Is there a complete gap above band 2 of a tetragonal lattice with space group P4₂/mnm?

An atom in the infinite continuum has H = −∇² + V with

V = −1.5 (cos x cos z + cos y cos z) + 2.5 sin x sin y cos z.

The coordinates are the phases bᵢ·r of the cell's reciprocal basis, so ∇² = ∂x² + ∂y² + 0.25∂z², with energies in units of ħ²b₁²/2m. Reciprocal vectors G = (h, j, l) have integer entries, and |G|² = h² + j² + 0.25l². Bound Δ = min E₃(k) − max E₂(k), over the whole Brillouin zone of the primitive cell.

Bounds are rounded outwards (lower ones down, upper ones up), and squared distances are rounded up. Percentages and bounds on Δ come from the printed numbers, unless marked “before rounding” or “by slope”.

Term by term V ≥ −(1.5×2 + 2.5×1) = −5.5, and subdividing the cell proves V ≥ v = −3.41. Treated as separate oscillators (uncertified), the wells give no gap above band 2, to the digits shown.

well at (in units of π) | per primitive cell | V | curvatures κ | quanta √(2κ) | lowest level
(0.30, 1.70, 0) | 4 | −3.40 | 0.850, 1.60, 3.40 | 1.30, 1.79, 2.61 | −0.55

Symmetry and time reversal leave 1/16 of the zone, a polyhedron with corners Γ = (0, 0, 0), Z = (0, 0, 1/2), X = (1/2, 0, 0), R = (1/2, 0, 1/2), M = (1/2, 1/2, 0) and A = (1/2, 1/2, 1/2), where |k|² ≤ 9/16. Plane waves up to a cutoff give upper bounds. On the rest H(k) ≥ d(G) = (|G| − |k|max)² − 3.41. If every d exceeds −0.4, subtracting Σ V|G⟩⟨G|V/(d + 0.4) over them (Schur) gives a lower matrix, whose levels below −0.4 are lower bounds at every k. Where a coarse search puts the edges, the two matrices give:

G² up to | waves | least d | E₂ at A | E₃ at M
2.25 | 39 | (√3 − 0.750)² − 3.41 ≈ −2.4 | ≤ −0.802, no lower bound | ≤ −0.159, no lower bound
4 | 61 | (√4.25 − 0.750)² − 3.41 ≈ −1.7 | ≤ −0.912, no lower bound | ≤ −0.264, no lower bound
6.25 | 151 | (√7.25 − 0.750)² − 3.41 ≈ 0.4 | [−1.254, −1.086] | [−0.690, −0.545]
10.25 | 297 | (√11 − 0.750)² − 3.41 ≈ 3.2 | [−1.1451, −1.1360] | [−0.581, −0.568]
14 | 467 | (√14.25 − 0.750)² − 3.41 ≈ 5.7 | [−1.14145, −1.14055] | [−0.57333, −0.57264]

With 467 waves, the symmetry points and corners show that Δ ≤ −0.572 + 1.142 = 0.57:

k | levels for V = 0 | lower bands, roughly | E₂ | E₃
Γ | 0, 1/4 (×2) | −1.19 | [−1.170, −1.169] | [−0.480, −0.479]
Z | 1/16 (×2), 9/16 (×2) | −1.18 | [−1.180, −1.179] | [−0.480, −0.479]
X | 1/4 (×2), 1/2 (×4) | −1.16 | [−1.160, −1.159] | [−0.535, −0.534]
R | 5/16 (×4) | −1.16 | [−1.160, −1.159] | [−0.537, −0.535]
M | 1/2 (×4) | −1.14 | [−1.142, −1.140] | [−0.574, −0.572]
A | 9/16 (×8) | −1.14 | [−1.142, −1.140] | [−0.574, −0.572]

In between, use that H(k) − |k|² is affine in k. Cut the domain into eight cells and freeze the two lowest states of each centre. Their top Ritz value is at least E₂ and convex in k, so the corners prove E₂ ≤ −1.025:

corners (worst 6 cells) | top Ritz value there
(1/4, 1/4, 1/4), X, R, A | −1.112, −1.098, −1.114, −1.025
Γ, Z, R, (1/4, 1/4, 1/4) | −1.107, −1.134, −1.044, −1.120
(1/4, 1/4, 1/4), X, M, A | −1.111, −1.051, −1.087, −1.070
(1/4, 1/4, 0), X, M, (1/4, 1/4, 1/4) | −1.136, −1.081, −1.052, −1.129
(1/4, 1/4, 1/4), (1/4, 1/4, 1/2), R, A | −1.131, −1.141, −1.083, −1.053
Γ, X, R, (1/4, 1/4, 1/4) | −1.061, −1.105, −1.090, −1.119

For E₃, cut the domain afresh, and in each cell add to the lower matrix a large multiple of the projector on the centre's two lowest states. That has rank two, so the least eigenvalue μ is still at most E₃. For any point c, μ − |k − c|² is concave in k, so its least value at the corners bounds the whole cell. With rounded entries this gives E₃ ≥ −0.686:

corners (worst 6 cells) | μ there | c | squared distance to c | least difference
(1/4, 1/4, 1/4), X, R, A | −0.562, −0.561, −0.562, −0.640 | (0.5, 0.31, 0.31) | 0.067, 0.121, 0.106, 0.046 | −0.686
(1/4, 1/4, 1/4), (1/4, 1/4, 1/2), R, A | −0.541, −0.541, −0.594, −0.643 | (0.5, 0.3, 0.5) | 0.081, 0.065, 0.090, 0.040 | −0.684
(1/4, 1/4, 0), X, M, (1/4, 1/4, 1/4) | −0.540, −0.593, −0.643, −0.541 | (0.5, 0.3, 0) | 0.065, 0.090, 0.040, 0.081 | −0.683
(1/4, 1/4, 1/4), X, M, A | −0.565, −0.590, −0.607, −0.608 | (0.5, 0.27, 0.25) | 0.063, 0.089, 0.069, 0.069 | −0.679
Γ, Z, R, (1/4, 1/4, 1/4) | −0.506, −0.505, −0.608, −0.557 | (0.33, 0, 0.33) | 0.137, 0.117, 0.037, 0.071 | −0.645
(1/4, 1/4, 1/4), Z, R, (1/4, 1/4, 1/2) | −0.539, −0.534, −0.603, −0.539 | (0.32, 0, 0.5) | 0.084, 0.103, 0.033, 0.068 | −0.637

Conversely, E₂ ≥ −1.14145 at A and E₃ ≤ −0.57264 at M, so Δ ≤ 0.56881. The slack is the distance to that, as a share of its size. Now bisect the worst cell repeatedly, each half keeping its parent's bound if that is better. Here the corner values and distances aren't rounded. For comparison, the last column uses only that √(E + 3.41) has slope at most 1 in k, with at least as many cells.

cells | max E₂ ≤ | min E₃ ≥ | Δ ≥ | slack | time | Δ ≥, by slope
3 + 3 | −0.926 | −0.791 | 0.135 | 76% | 0.4 s | −2.304
8 + 8 | −1.025 | −0.684 | 0.341 | 40% | 1.3 s | −1.535
40 + 40 | −1.110 | −0.599 | 0.511 | 10% | 8.3 s | −0.687
200 + 200 | −1.1368 | −0.5746 | 0.5622 | 1.2% | 44 s | −0.099
800 + 200 | −1.1403 | −0.5746 | 0.5657 | 0.55% | 64 s | 0.156

So 0.5657 ≤ Δ ≤ 0.56881, and the gap is complete. Before rounding, the cutoff's uncertainty in the two levels behind the upper bound makes up 52% of this interval. The cells that could still hold the edges are too spread out to locate them.

The same proof at other depths gives:

V scaled by | max E₂ | min E₃ | Δ
0.25 | [0.269, 0.270] | [0.220, 0.221] | [−0.050, −0.048]
0.5 | [−0.143, −0.140] | [0.127, 0.128] | [0.267, 0.271]
0.75 | [−0.620, −0.617] | [−0.141, −0.139] | [0.476, 0.481]
1 | [−1.14145, −1.1403] | [−0.5746, −0.57264] | [0.5657, 0.56881]

The gap opens between 0.25 and 0.5 times this depth.